Order of two Bloch levels at X in a square lattice with plane group p4

A particle in the infinite continuum has H = −∇² + V, with

V = 1.5 C₁ − 1.5 C₂ + C₃
C₁ = cos 2x + cos 2y
C₂ = cos(2x + y) + cos(x − 2y)
C₃ = cos(2x − y) + cos(x + 2y)

Lengths are in units of a/2π and energies of (2πħ/a)²/2m, for a square of side a. Reciprocal vectors G = (h, j) have integer entries, and |G|² = h² + j².

At Bloch vector k = (1/2, 0), sector A is even under (x, y) → (−x, −y). Sector B is odd under (−x, −y). Bound their lowest levels, E_A and E_B, and Δ = E_B − E_A.

Bounds are rounded outwards (lower ones down, upper ones up). Percentages, and bounds on Δ for this V, come from the printed numbers.

Term by term V ≥ −(1.5×2 + 1.5×2 + 1×2) = −8, and subdividing the cell proves V ≥ v = −5.44.

Sector A has symmetrized waves of kinetic energy 0.25, 1.25, 1.25, …, of which 17 are needed.

function | kinetic energy t | mean square
f₁ = cos(x/2) | 0.25 | 1/2
f₂ = cos(3x/2) | 2.25 | 1/2
f₃ = cos(3x/2 + y) | 3.25 | 1/2
f₄ = cos(3x/2 − y) | 3.25 | 1/2
f₅ = cos(x/2 + 2y) | 4.25 | 1/2
f₆ = cos(x/2 − 2y) | 4.25 | 1/2
f₇ = cos(5x/2) | 6.25 | 1/2
f₈ = cos(3x/2 + 2y) | 6.25 | 1/2
f₉ = cos(3x/2 − 2y) | 6.25 | 1/2
f₁₀ = cos(5x/2 + y) | 7.25 | 1/2
f₁₁ = cos(5x/2 − y) | 7.25 | 1/2
f₁₂ = cos(5x/2 + 2y) | 10.25 | 1/2
f₁₃ = cos(3x/2 − 3y) | 11.25 | 1/2
f₁₄ = cos(5x/2 + 3y) | 15.25 | 1/2
f₁₅ = cos(x/2 + 4y) | 16.25 | 1/2
f₁₆ = cos(x/2 − 4y) | 16.25 | 1/2
f₁₇ = cos(3x/2 + 4y) | 18.25 | 1/2

C₁f₁ = (1/2) f₂ + (1/2) f₅ + (1/2) f₆ + (1/2) f₇
C₂f₁ = (1/2) f₃ + (1/2) f₆ + (1/2) f₉ + (1/2) f₁₀
C₃f₁ = (1/2) f₄ + (1/2) f₅ + (1/2) f₈ + (1/2) f₁₁
Vf₁ = 0.75 f₂ − 0.75 f₃ + 0.5 f₄ + 1.25 f₅ + 0.75 f₇ + 0.5 f₈ − 0.75 f₉ − 0.75 f₁₀ + 0.5 f₁₁
C₁f₅ = (1/2) f₁ + (1/2) f₉ + (1/2) f₁₂ + (1/2) f₁₅
C₂f₅ = (1/2) f₂ + (1/2) f₄ + (1/2) f₁₄ + (1/2) f₁₆
C₃f₅ = (1/2) f₁ + (1/2) f₁₀ + (1/2) f₁₃ + (1/2) f₁₇
Vf₅ = 1.25 f₁ − 0.75 f₂ − 0.75 f₄ + 0.75 f₉ + 0.5 f₁₀ + 0.75 f₁₂ + 0.5 f₁₃ − 0.75 f₁₄ + 0.75 f₁₅ − 0.75 f₁₆ + 0.5 f₁₇

So f₁ has energy θ = 0.25, and squared couplings (after normalization) w₂ = 0.75² = 0.5625, w₃ = 0.75² = 0.5625, w₄ = 0.5² = 0.25, w₅ = 1.25² = 1.5625, w₇ = 0.75² = 0.5625, w₈ = 0.5² = 0.25, w₉ = 0.75² = 0.5625, w₁₀ = 0.75² = 0.5625 and w₁₁ = 0.5² = 0.25. Orthogonal to f₁ and f₅, H ≥ t + v ≥ 1.25 − 5.44 = −4.19. So E = −4.2 is a lower bound if the Schur complement of H − E on f₁ and f₅ is nonnegative. Each other function lowers that by at most the product of its couplings over t + v − E, which leaves 1/2 × [[a, b], [b, c]], with
a = 4.45 − 0.5625/1.01 − 0.8125/2.01 − 1.375/5.01 − 0.8125/6.01 ≥ 3.079
c = 8.45 − 0.5625/1.01 − 0.5625/2.01 − 0.5625/5.01 − 0.25/6.01 − 0.5625/9.01 − 0.25/10.01 − 0.5625/14.01 − 1.125/15.01 − 0.25/17.01 ≥ 7.242
|b| = |1.25 + 0.5625/1.01 + 0.375/2.01 + 0.5625/5.01 + 0.375/6.01| ≤ 2.169
As a > 0 and ac ≥ b², E_A ≥ −4.2. From above, f₁ + u f₅ has energy (0.25 + 2.5 u + 4.25 u²)/(1 + u²), and u = −0.29 gives E_A ≤ −0.10.

Sector B starts at t = 0.25, 1.25, 1.25, …, of which 17 are needed.

function | t | mean square
g₁ = sin(x/2) | 0.25 | 1/2
g₂ = sin(3x/2) | 2.25 | 1/2
g₃ = sin(3x/2 + y) | 3.25 | 1/2
g₄ = sin(3x/2 − y) | 3.25 | 1/2
g₅ = sin(x/2 + 2y) | 4.25 | 1/2
g₆ = sin(x/2 − 2y) | 4.25 | 1/2
g₇ = sin(5x/2) | 6.25 | 1/2
g₈ = sin(3x/2 + 2y) | 6.25 | 1/2
g₉ = sin(3x/2 − 2y) | 6.25 | 1/2
g₁₀ = sin(5x/2 + y) | 7.25 | 1/2
g₁₁ = sin(5x/2 − y) | 7.25 | 1/2
g₁₂ = sin(5x/2 − 2y) | 10.25 | 1/2
g₁₃ = sin(3x/2 + 3y) | 11.25 | 1/2
g₁₄ = sin(5x/2 − 3y) | 15.25 | 1/2
g₁₅ = sin(x/2 + 4y) | 16.25 | 1/2
g₁₆ = sin(x/2 − 4y) | 16.25 | 1/2
g₁₇ = sin(3x/2 − 4y) | 18.25 | 1/2

C₁g₁ = −(1/2) g₂ + (1/2) g₅ + (1/2) g₆ + (1/2) g₇
C₂g₁ = −(1/2) g₃ − (1/2) g₆ + (1/2) g₉ + (1/2) g₁₀
C₃g₁ = −(1/2) g₄ − (1/2) g₅ + (1/2) g₈ + (1/2) g₁₁
Vg₁ = −0.75 g₂ + 0.75 g₃ − 0.5 g₄ + 0.25 g₅ + 1.5 g₆ + 0.75 g₇ + 0.5 g₈ − 0.75 g₉ − 0.75 g₁₀ + 0.5 g₁₁
C₁g₆ = (1/2) g₁ − (1/2) g₈ + (1/2) g₁₂ + (1/2) g₁₆
C₂g₆ = −(1/2) g₁ + (1/2) g₁₁ − (1/2) g₁₃ + (1/2) g₁₇
C₃g₆ = (1/2) g₂ − (1/2) g₃ + (1/2) g₁₄ − (1/2) g₁₅
Vg₆ = 1.5 g₁ + 0.5 g₂ − 0.5 g₃ − 0.75 g₈ − 0.75 g₁₁ + 0.75 g₁₂ + 0.75 g₁₃ + 0.5 g₁₄ − 0.5 g₁₅ + 0.75 g₁₆ − 0.75 g₁₇

Here θ = 0.25, and w₂ = 0.75² = 0.5625, w₃ = 0.75² = 0.5625, w₄ = 0.5² = 0.25, w₅ = 0.25² = 0.0625, w₆ = 1.5² = 2.25, w₇ = 0.75² = 0.5625, w₈ = 0.5² = 0.25, w₉ = 0.75² = 0.5625, w₁₀ = 0.75² = 0.5625 and w₁₁ = 0.5² = 0.25. Keeping g₁ and g₆, with E = −4.2 below 1.25 − 5.44:
a = 4.45 − 0.5625/1.01 − 0.8125/2.01 − 0.0625/3.01 − 1.375/5.01 − 0.8125/6.01 ≥ 3.058
c = 8.45 − 0.25/1.01 − 0.25/2.01 − 0.5625/5.01 − 0.5625/6.01 − 0.5625/9.01 − 0.5625/10.01 − 0.25/14.01 − 0.8125/15.01 − 0.5625/17.01 ≥ 7.648
|b| = |1.5 + 0.375/1.01 + 0.375/2.01 + 0.375/5.01 + 0.375/6.01| ≤ 2.196
As a > 0 and ac ≥ b², E_B ≥ −4.2. From above, g₁ + u g₆ has energy (0.25 + 3 u + 4.25 u²)/(1 + u²), and u = −0.33 gives E_B ≤ −0.24.

So far −4.1 ≤ Δ ≤ 3.96, which leaves the order open. Now let P project on a sector's n functions of least kinetic energy, listed above or not. Ritz's upper bound ignores the rest. Schur's lower bound keeps the couplings to them, but lowers V to −5.44 among them. Aronszajn's lowers W = V + 5.44 ≥ 0 to WP(PWP)⁻¹PW, and also bounds the second level, which Temple's inequality needs.

sector | n | Ritz (upper) | Schur | Aronszajn | Temple | (upper − best lower)/splitting | time
A | 1 | 0.25 | −4.20 | −4.20 | no bound | 1.4×10⁴% | 2 ms
A | 3 | 0.15 | −3.64 | −3.30 | no bound | 1.1×10⁴% | 3 ms
A | 8 | −0.74 | −1.80 | −1.57 | no bound | 2653% | 3 ms
A | 19 | −1.149 | −1.237 | −1.227 | −10.294 | 249% | 4 ms
A | 43 | −1.21095 | −1.21164 | −1.21160 | −1.31864 | 2.1% | 6 ms
A | 96 | −1.21153818 | −1.21153835 | −1.21153835 | −1.21159562 | 0.00054% | 15 ms
B | 1 | 0.25 | −4.20 | −4.20 | no bound | 1.4×10⁴% | 3 ms
B | 3 | 0.25 | −3.69 | −3.31 | no bound | 1.1×10⁴% | 3 ms
B | 8 | −0.79 | −1.78 | −1.56 | no bound | 2461% | 4 ms
B | 19 | −1.194 | −1.263 | −1.255 | −5.456 | 195% | 5 ms
B | 43 | −1.24232 | −1.24292 | −1.24289 | −1.30962 | 1.8% | 7 ms
B | 96 | −1.24282760 | −1.24282775 | −1.24282775 | −1.24286553 | 0.00048% | 16 ms

Hence −0.03128957 ≤ Δ ≤ −0.03128925, and B is lower. Among all the levels at this k (uncertified), E_A is band 2 and E_B is band 1.

First-order perturbation theory gives Δ = 0, missing the splitting. Second order gives 0.25 − 0.5625/2 − 0.8125/3 − 1.5625/4 − 1.375/6 − 0.8125/7 ≈ −1.0379 for A, which is provably too high, by about 555% of |Δ|. For B it gives 0.25 − 0.5625/2 − 0.8125/3 − 2.3125/4 − 1.375/6 − 0.8125/7 ≈ −1.2254, which is provably too high, by about 56% of |Δ|.

By Hellmann–Feynman, ⟨C⟩ is a level's slope in that term's amplitude. Every term has mean 0 in f₁ and g₁. The means in the converged states are uncertified, and the last column is proved.

term | mean in state A | in state B | Δ without the term
C₁ | −0.74 | −0.74 | [−0.0172, −0.0171]
C₂ | 0.67 | 0.72 | [0.105, 0.106]
C₃ | −0.59 | −0.52 | [−0.132, −0.131]

Removing C₂ reverses the order.